The spectral gap from a supersymmetric partner

(a) On the line let W = (1/4) tanh³x + 4 tanh x − 1/2 and H₋ = −d²/dx² + W² − W′. Its gap Δ is the slowest relaxation rate of the diffusion dX = −2W(X)dt + √2·dB. Bound Δ.
(b) As in (a), with W = (1/2) tanh³x + 4 tanh x − 1/2.
(c) As in (a), with W = 2 tanh³x + 4 tanh x − 1/2.

Bounds are rounded outwards (lower ones down, upper ones up). Percentages come from the rounded numbers as printed.

(a) With Q = d/dx + W, H₋ = Q†Q annihilates the normalizable exp(−∫W). QQ† has the same spectrum without that zero, so Δ is the lowest level of H = QQ† = −d²/dx² + V, with V = W² + W′. Put t = tanh x ∈ (−1, 1), so that t′ = 1 − t² and V = t⁶/16 + 5t⁴/4 − t³/4 + 51t²/4 − 4t + 17/4, which tends to 361/16 on the left and 225/16 on the right.

The Bakry–Émery bound Δ ≥ inf 2W′ says nothing, as 2W′ = −3t⁴/2 − 13t²/2 + 8 gets down to 0.

For real w(x), integrating ‖ψ′ + wψ‖² by parts gives H = A†A + U, with A = d/dx + w and U = V + w′ − w². As A†A ≥ 0, Δ ≥ inf U, and a number lies under U if the difference can be written with no negative term.

With w = at, U = t⁶/16 + 5t⁴/4 − t³/4 + (−a² − a + 51/4)t² − 4t + a + 17/4, and inf U is largest near a = 2.41. For w = 2t,
  w′ = 2 − 2t² and w² = 4t²
  U = t⁶/16 + 5t⁴/4 − t³/4 + 27t²/4 − 4t + 25/4
  U − 45/8 = t⁶/16 + 5t⁴/4 − t³/4 + 27t²/4 − 4t + 5/8 = (32/5)(t − 5/16)² + (5/112)t²(t − 14/5)² + t⁶/16 + 135t⁴/112 ≥ 0
so Δ ≥ 45/8 = 5.625.

No orthogonality is needed for an upper bound on the partner. Take ψ = φ = e^(x/2) sech³x, so that ψ′/φ = 1/2 − 3t. Averaging over the normalized φ², (n + 6)⟨tⁿ⁺¹⟩ = n⟨tⁿ⁻¹⟩ + ⟨tⁿ⟩, so ⟨t⟩ = 1/6, ⟨t²⟩ = 1/6, ⟨t³⟩ = 1/16, ⟨t⁴⟩ = 1/16 and ⟨t⁶⟩ = 1/32. Then
  kinetic = ⟨9t² − 3t + 1/4⟩ = 3/2 − 1/2 + 1/4 = 5/4
  potential = ⟨t⁶/16 + 5t⁴/4 − t³/4 + 51t²/4 − 4t + 17/4⟩ = 1/512 + 5/64 − 1/64 + 17/8 − 2/3 + 17/4 = 8867/1536
and Δ ≤ 5/4 + 8867/1536 = 10787/1536 < 7.023.

So 5.625 ≤ Δ ≤ 7.023, a gap of 20% of Δ itself. Numerically (uncertified) Δ ≈ 7.0062. On the same scale the lower bound misses it by 20%, and the upper by 0.24%.

(b) Put t = tanh x ∈ (−1, 1), so that t′ = 1 − t² and V = t⁶/4 + 5t⁴/2 − t³/2 + 27t²/2 − 4t + 17/4, which tends to 25 on the left and 16 on the right.

The Bakry–Émery bound Δ ≥ inf 2W′ says nothing, as 2W′ = −3t⁴ − 5t² + 8 gets down to 0.

With w = at, U = t⁶/4 + 5t⁴/2 − t³/2 + (−a² − a + 27/2)t² − 4t + a + 17/4, and inf U is largest near a = 2.56. For w = 5t/2,
  w′ = 5/2 − 5t²/2 and w² = 25t²/4
  U = t⁶/4 + 5t⁴/2 − t³/2 + 19t²/4 − 4t + 27/4
  U − 47/8 = t⁶/4 + 5t⁴/2 − t³/2 + 19t²/4 − 4t + 7/8 = (32/7)(t − 7/16)² + (7/20)t²(t − 5/7)² + t⁶/4 + 43t⁴/20 ≥ 0
so Δ ≥ 47/8 = 5.875.

Take ψ = φ = e^(x/2) (sech x)^(7/2), so that ψ′/φ = 1/2 − 7t/2. Averaging over the normalized φ², (n + 7)⟨tⁿ⁺¹⟩ = n⟨tⁿ⁻¹⟩ + ⟨tⁿ⟩, so ⟨t⟩ = 1/7, ⟨t²⟩ = 1/7, ⟨t³⟩ = 1/21, ⟨t⁴⟩ = 1/21 and ⟨t⁶⟩ = 5/231. Then
  kinetic = ⟨49t²/4 − 7t/2 + 1/4⟩ = 7/4 − 1/2 + 1/4 = 3/2
  potential = ⟨t⁶/4 + 5t⁴/2 − t³/2 + 27t²/2 − 4t + 17/4⟩ = 5/924 + 5/42 − 1/42 + 27/14 − 4/7 + 17/4 = 879/154
and Δ ≤ 3/2 + 879/154 = 555/77 < 7.208.

So 5.875 ≤ Δ ≤ 7.208, a gap of 19% of Δ itself. Numerically (uncertified) Δ ≈ 7.1903. On the same scale the lower bound misses it by 18%, and the upper by 0.25%.

(c) Put t = tanh x ∈ (−1, 1), so that t′ = 1 − t² and V = 4t⁶ + 10t⁴ − 2t³ + 18t² − 4t + 17/4, which tends to 169/4 on the left and 121/4 on the right.

The Bakry–Émery bound Δ ≥ inf 2W′ says nothing, as 2W′ = −12t⁴ + 4t² + 8 gets down to 0.

With w = at, U = 4t⁶ + 10t⁴ − 2t³ + (−a² − a + 18)t² − 4t + a + 17/4, and inf U is largest near a = 3.30. For w = 3t,
  w′ = 3 − 3t² and w² = 9t²
  U = 4t⁶ + 10t⁴ − 2t³ + 6t² − 4t + 29/4
  U − 13/2 = 4t⁶ + 10t⁴ − 2t³ + 6t² − 4t + 3/4 = (16/3)(t − 3/8)² + (3/2)t²(t − 2/3)² + 4t⁶ + 17t⁴/2 ≥ 0
so Δ ≥ 13/2 = 6.5.

Take ψ = φ = e^(x/2) sech⁴x, so that ψ′/φ = 1/2 − 4t. Averaging over the normalized φ², (n + 8)⟨tⁿ⁺¹⟩ = n⟨tⁿ⁻¹⟩ + ⟨tⁿ⟩, so ⟨t⟩ = 1/8, ⟨t²⟩ = 1/8, ⟨t³⟩ = 3/80, ⟨t⁴⟩ = 3/80 and ⟨t⁶⟩ = 1/64. Then
  kinetic = ⟨16t² − 4t + 1/4⟩ = 2 − 1/2 + 1/4 = 7/4
  potential = ⟨4t⁶ + 10t⁴ − 2t³ + 18t² − 4t + 17/4⟩ = 1/16 + 3/8 − 3/40 + 9/4 − 1/2 + 17/4 = 509/80
and Δ ≤ 7/4 + 509/80 = 649/80 < 8.113.

So 6.500 ≤ Δ ≤ 8.113, a gap of 20% of Δ itself. Numerically (uncertified) Δ ≈ 8.0883. On the same scale the lower bound misses it by 20%, and the upper by 0.31%.